A lower bound worked in full for triplet SiCS with C–S at 2.7 Å, (4e, 4o)

The model geometry, chosen for the triplet, is linear, with these bond lengths in Å: Si–C 1.75; C–S 1.57. From there C–S is set to 2.7 Å, the pieces moving rigidly. H is the Coulomb Hamiltonian of 4 electrons in the 4 natural orbitals of a ³A₂ CASSCF/cc-pVDZ solution, with 16 inner orbitals (10 a₁, 3 b₁, 3 b₂) kept full.

Orbitals (C2v labels; main atomic weights):
1 (a₁): σ(C–S); C 2p 50%, C 2s 30%
2 (b₁), 3 (b₂): π(Si–C); C 2p 63%, Si 3p 34%
4 (a₁): σ*(C–S); S 3p 63%, C 2p 12%, non-valence 21%

With E_pq = Σ_σ a†_pσ a_qσ, and leaving out the constant energy of the nuclei and inner orbitals, H = Σ h_pq E_pq + ½ Σ (pq|rs)(E_pq E_rs − δ_qr E_ps). The integrals below, rounded to whole millihartrees (mEh), define this finite model, whose lower bounds say nothing about the continuum. Those not related to them by permutation symmetry are zero.
h₁₁ = −1663, h₂₂ = −1504, h₃₃ = −1504, h₄₄ = −1058, h₁₄ = 352
(11|11) = 507, (22|22) = 417, (33|33) = 417, (44|44) = 430, (11|22) = 367, (11|33) = 367, (11|44) = 427, (22|33) = 381, (22|44) = 292, (33|44) = 292
(12|12) = 24, (13|13) = 24, (14|14) = 125, (23|23) = 18, (24|24) = 8, (34|34) = 8
(11|14) = −138, (12|24) = −10, (13|34) = −10, (14|22) = −105, (14|33) = −105, (14|44) = −67

Enclose its lowest triplet energy E by a trial state and a certificate short enough to check.

Energy bounds are rounded outwards (lower ones down, upper ones up), and floors on eigenvalues and the certificate's constant are rounded down. Gaps come from the printed energies.

The determinant Φ with occupations |2110⟩ and parallel open spins has E₀ = 2h₁₁ + h₂₂ + h₃₃ + (11|11) + 2(11|22) + 2(11|33) + (22|33) − (12|12) − (13|13) − (23|23) = −4044. These orthogonal functions have its spin:
E₄₁²Φ/2, with coupling to Φ (14|14) = 125, lies −2h₁₁ + 2h₄₄ − (11|11) + (44|44) − 2(11|22) − 2(11|33) + 2(22|44) + 2(33|44) + (12|12) + (13|13) − (24|24) − (34|34) = 865 above it
E₂₁E₄₂Φ, with squared norm 2 and coupling to Φ −h₁₄ − (11|14) + 2(12|24) + (13|34) − (14|22) − (14|33) = −34
E₄₃E₃₁Φ, with squared norm 2 and coupling to Φ h₁₄ + (11|14) + (13|34) + (14|22) + (14|33) = −6
On Φ and these, H − E₀ has the lower triangle [0; 125, 865; −34, −65, 739; −6, 105, −111, 675]. The coefficients 1, −0.14, 0.04, 0.04 give E ≤ −4044 − 19.7868/1.026 ≤ −4063.28. Full CI, which is numerically exact, gives E ≤ −4063.315, so the correlation energy E₀ − E is 19.315 mEh.

On 4 electrons, H is a sum over pairs of K = (h + h′)/3 + v, where h and h′ act on the pair's two electrons and v is their repulsion. A triplet has on average 2 singlet and 4 triplet pairs. Each costs at least K's lowest eigenvalue for its spin (the D condition). The normalized pair 11 has 2×(−1663)/3 + 507 = −601.7, and 12 has (−1663 − 1504)/3 + 367 ± 24. Here are K's blocks, as rounded lower triangles, each with a floor on its eigenvalues that was proved by exact elimination.
Singlet 11, 14, 22, 33, 44: [−601.7; −29.2, −355.0; 24.0, −14.1, −585.7; 24.0, −14.1, 18.0, −585.7; 125.0, 71.2, 8.0, 8.0, −275.3] ≥ −659.5
Singlet 12, 24: [−664.7; 2.3, −554.0] ≥ −664.8
Singlet 13, 34: [−664.7; 2.3, −554.0] ≥ −664.8
Singlet 23: at least −603.7
Triplet 12, 24: [−712.7; −22.3, −570.0] ≥ −716.2
Triplet 13, 34: [−712.7; −22.3, −570.0] ≥ −716.2
Triplet 14: −605.0
Triplet 23: at least −639.7
So E ≥ −2×664.8 − 4×716.2 = −4194.4, a gap of 679% of the correlation energy.

Holes give the Q condition. The full shell has the Fock elements F₁₁ = −1663 + 507 + 2×367 − 24 + 2×367 − 24 + 2×427 − 125 = 993, F₂₂ = −1504 + 417 + 2×367 − 24 + 2×381 − 18 + 2×292 − 8 = 943, F₃₃ = −1504 + 417 + 2×367 − 24 + 2×381 − 18 + 2×292 − 8 = 943, F₄₄ = −1058 + 430 + 2×427 − 125 + 2×292 − 8 + 2×292 − 8 = 1253 and F₁₄ = −253, and the energy tr(h + F) = −1597. Its 4 holes have −F for h and the same repulsion, and form 2 singlet and 4 triplet pairs.
Singlet 11, 14, 22, 33, 44: [−155.0; −75.9, −196.7; 24.0, −14.1, −211.7; 24.0, −14.1, 18.0, −211.7; 125.0, 24.5, 8.0, 8.0, −405.3] ≥ −467.4
Singlet 12, 24: [−254.3; −30.7, −432.0] ≥ −437.2
Singlet 13, 34: [−254.3; −30.7, −432.0] ≥ −437.2
Singlet 23: at least −229.7
Triplet 12, 24: [−302.3; 10.7, −448.0] ≥ −448.8
Triplet 13, 34: [−302.3; 10.7, −448.0] ≥ −448.8
Triplet 14: at least −446.7
Triplet 23: at least −265.7
So E ≥ −1597 − 2×467.4 − 4×448.8 = −4327.0, a gap of 1365%.

Subtracting squares first does better. Let γ_pq = ⟨E_pq⟩ and Γ_pq,rs = Σ_στ ⟨a†_pσ a†_qτ a_sτ a_rσ⟩ = Γ_qp,sr = Γ_rs,pq in a real state, so that ⟨H⟩ = Σ h_pq γ_pq + ½ Σ (pr|qs) Γ_pq,rs. ‖B‖² is ⟨B†B⟩ summed over any spin components, P†_pq = a†_p↑a†_q↓ + a†_q↑a†_p↓ (one term if p = q), and σ_pq = a†_p σ a_q with Pauli's matrices.
s₁ = ‖P†₁₁ − 0.81P†₁₄ + 0.15P†₄₄‖² = 2.3347 − 1.6561γ₁₁ − 0.6786γ₄₄ + 1.863γ₁₄ + 0.5Γ₁₁,₁₁ + 0.6561Γ₁₄,₁₄ + 0.6561Γ₁₄,₄₁ + 0.01125Γ₄₄,₄₄ − 1.62Γ₁₁,₁₄ + 0.15Γ₁₁,₄₄ − 0.243Γ₁₄,₄₄
s₂ = ‖σ₁₄ − 0.15σ₄₁ + 0.04σ₂₂ + 0.04σ₃₃‖² = 0.0675γ₁₁ + 0.0048γ₂₂ + 0.0048γ₃₃ + 3γ₄₄ − 2.045Γ₁₄,₁₄ − 1.0225Γ₁₄,₄₁ − 0.0048Γ₂₂,₂₂ − 0.0032Γ₂₃,₂₃ − 0.0064Γ₂₃,₃₂ − 0.0048Γ₃₃,₃₃ + 0.9Γ₁₁,₄₄ − 0.136Γ₁₂,₂₄ − 0.068Γ₁₂,₄₂ − 0.136Γ₁₃,₃₄ − 0.068Γ₁₃,₄₃
s₃ = ‖P†₂₂ + P†₃₃ + 0.83P†₁₁ + 0.12P†₄₄‖² = 2.7033 − 0.6889γ₁₁ − γ₂₂ − γ₃₃ − 0.0144γ₄₄ + 0.34445Γ₁₁,₁₁ + 0.5Γ₂₂,₂₂ + 0.5Γ₃₃,₃₃ + 0.0072Γ₄₄,₄₄ + 0.83Γ₁₁,₂₂ + 0.83Γ₁₁,₃₃ + 0.0996Γ₁₁,₄₄ + Γ₂₂,₃₃ + 0.12Γ₂₂,₄₄ + 0.12Γ₃₃,₄₄
s₄ = ‖E₄₄ + 0.91E₁₁ − 0.9E₂₂ − 0.9E₃₃‖² = 0.8281γ₁₁ + 0.81γ₂₂ + 0.81γ₃₃ + γ₄₄ + 0.8281Γ₁₁,₁₁ − 1.638Γ₁₂,₁₂ − 1.638Γ₁₃,₁₃ + 1.82Γ₁₄,₁₄ + 0.81Γ₂₂,₂₂ + 1.62Γ₂₃,₂₃ − 1.8Γ₂₄,₂₄ + 0.81Γ₃₃,₃₃ − 1.8Γ₃₄,₃₄ + Γ₄₄,₄₄
s₅ = ‖P†₁₃ − 0.1P†₃₄‖² = 2.02 − γ₁₁ − 1.01γ₃₃ − 0.01γ₄₄ + 0.2γ₁₄ + Γ₁₃,₁₃ + Γ₁₃,₃₁ + 0.01Γ₃₄,₃₄ + 0.01Γ₃₄,₄₃ − 0.2Γ₁₃,₃₄ − 0.2Γ₁₃,₄₃
s₆ = ‖P†₁₂ − 0.1P†₂₄‖² = 2.02 − γ₁₁ − 1.01γ₂₂ − 0.01γ₄₄ + 0.2γ₁₄ + Γ₁₂,₁₂ + Γ₁₂,₂₁ + 0.01Γ₂₄,₂₄ + 0.01Γ₂₄,₄₂ − 0.2Γ₁₂,₂₄ − 0.2Γ₁₂,₄₂
s₇ = ‖P†₂₂ − P†₃₃‖² = 2 − γ₂₂ − γ₃₃ + 0.5Γ₂₂,₂₂ + 0.5Γ₃₃,₃₃ − Γ₂₂,₃₃

In ⟨H⟩ − 55.6s₁ − 107s₂ − 28s₃ − 14s₄ − 16.5s₅ − 16.5s₆ − 11.5s₇, these coefficients change:
constant: −2.3347×55.6 − 2.7033×28 − 2.02×16.5 − 2.02×16.5 − 2×11.5 ≥ −295.17
γ₁₁: −1663 + 1.6561×55.6 − 0.0675×107 + 0.6889×28 − 0.8281×14 + 16.5 + 16.5 ≈ −1537.45
γ₂₂: −1504 − 0.0048×107 + 28 − 0.81×14 + 1.01×16.5 + 11.5 ≈ −1459.69
γ₃₃: −1504 − 0.0048×107 + 28 − 0.81×14 + 1.01×16.5 + 11.5 ≈ −1459.69
γ₄₄: −1058 + 0.6786×55.6 − 3×107 + 0.0144×28 − 14 + 0.01×16.5 + 0.01×16.5 ≈ −1354.54
γ₁₄: 704 − 1.863×55.6 − 0.2×16.5 − 0.2×16.5 ≈ 593.82
Γ₁₁,₁₁: 253.5 − 0.5×55.6 − 0.34445×28 − 0.8281×14 ≈ 204.46
Γ₁₂,₁₂: 367 + 1.638×14 − 16.5 ≈ 373.43
Γ₁₂,₂₁: 24 − 16.5 = 7.5
Γ₁₃,₁₃: 367 + 1.638×14 − 16.5 ≈ 373.43
Γ₁₃,₃₁: 24 − 16.5 = 7.5
Γ₁₄,₁₄: 427 − 0.6561×55.6 + 2.045×107 − 1.82×14 ≈ 583.86
Γ₁₄,₄₁: 125 − 0.6561×55.6 + 1.0225×107 ≈ 197.93
Γ₂₂,₂₂: 208.5 + 0.0048×107 − 0.5×28 − 0.81×14 − 0.5×11.5 ≈ 177.92
Γ₂₃,₂₃: 381 + 0.0032×107 − 1.62×14 ≈ 358.66
Γ₂₃,₃₂: 18 + 0.0064×107 ≈ 18.68
Γ₂₄,₂₄: 292 + 1.8×14 − 0.01×16.5 ≈ 317.04
Γ₂₄,₄₂: 8 − 0.01×16.5 ≈ 7.84
Γ₃₃,₃₃: 208.5 + 0.0048×107 − 0.5×28 − 0.81×14 − 0.5×11.5 ≈ 177.92
Γ₃₄,₃₄: 292 + 1.8×14 − 0.01×16.5 ≈ 317.04
Γ₃₄,₄₃: 8 − 0.01×16.5 ≈ 7.84
Γ₄₄,₄₄: 215 − 0.01125×55.6 − 0.0072×28 − 14 ≈ 200.17
Γ₁₁,₁₄: −276 + 1.62×55.6 ≈ −185.93
Γ₁₁,₂₂: 24 − 0.83×28 = 0.76
Γ₁₁,₃₃: 24 − 0.83×28 = 0.76
Γ₁₁,₄₄: 125 − 0.15×55.6 − 0.9×107 − 0.0996×28 ≈ 17.57
Γ₁₂,₂₄: −20 + 0.136×107 + 0.2×16.5 ≈ −2.15
Γ₁₂,₄₂: −210 + 0.068×107 + 0.2×16.5 ≈ −199.42
Γ₁₃,₃₄: −20 + 0.136×107 + 0.2×16.5 ≈ −2.15
Γ₁₃,₄₃: −210 + 0.068×107 + 0.2×16.5 ≈ −199.42
Γ₁₄,₄₄: −134 + 0.243×55.6 ≈ −120.49
Γ₂₂,₃₃: 18 − 28 + 11.5 = 1.5
Γ₂₂,₄₄: 8 − 0.12×28 = 4.64
Γ₃₃,₄₄: 8 − 0.12×28 = 4.64
Sharing each, unrounded, among its equal moments gives new integrals, and a new K.
Singlet 11, 14, 22, 33, 44: [−616.04; 8.49, −182.21; 0.76, −14.14, −617.28; 0.76, −14.14, 1.50, −617.28; 17.57, 54.77, 4.64, 4.64, −502.68] ≥ −618.78
Singlet 12, 24: [−618.11; −1.82, −613.21] ≥ −618.72
Singlet 13, 34: [−618.11; −1.82, −613.21] ≥ −618.72
Singlet 23: at least −595.78
Triplet 12, 24: [−633.11; −0.33, −628.88] ≥ −633.14
Triplet 13, 34: [−633.11; −0.33, −628.88] ≥ −633.14
Triplet 14: at least −578.07
Triplet 23: at least −633.15
So E ≥ −295.17 − 2×618.78 − 4×633.15 = −4065.33, a gap of 10%, and with the short trial state −4065.33 ≤ E ≤ −4063.28.

What each square buys, with the weights optimized afresh each time:
square | E ≥ with those up to it | E ≥ with all but it
s₁ | −4141.8 | −4101.6
s₂ | −4125.3 | −4083.9
s₃ | −4112.0 | −4084.9
s₄ | −4099.1 | −4108.1
s₅ | −4093.4 | −4093.4
s₆ | −4067.9 | −4093.4
s₇ | −4065.2 | −4067.9

A semidefinite program over all squares of aa, a†a† and a†a (DQG) certifies −4064.145 (a gap of 4.3%, in 0.02 s). Adding T1 and T2′, the sums of two squares of cubic operators whose three-electron terms cancel, gives −4063.316 (exact but for rounding).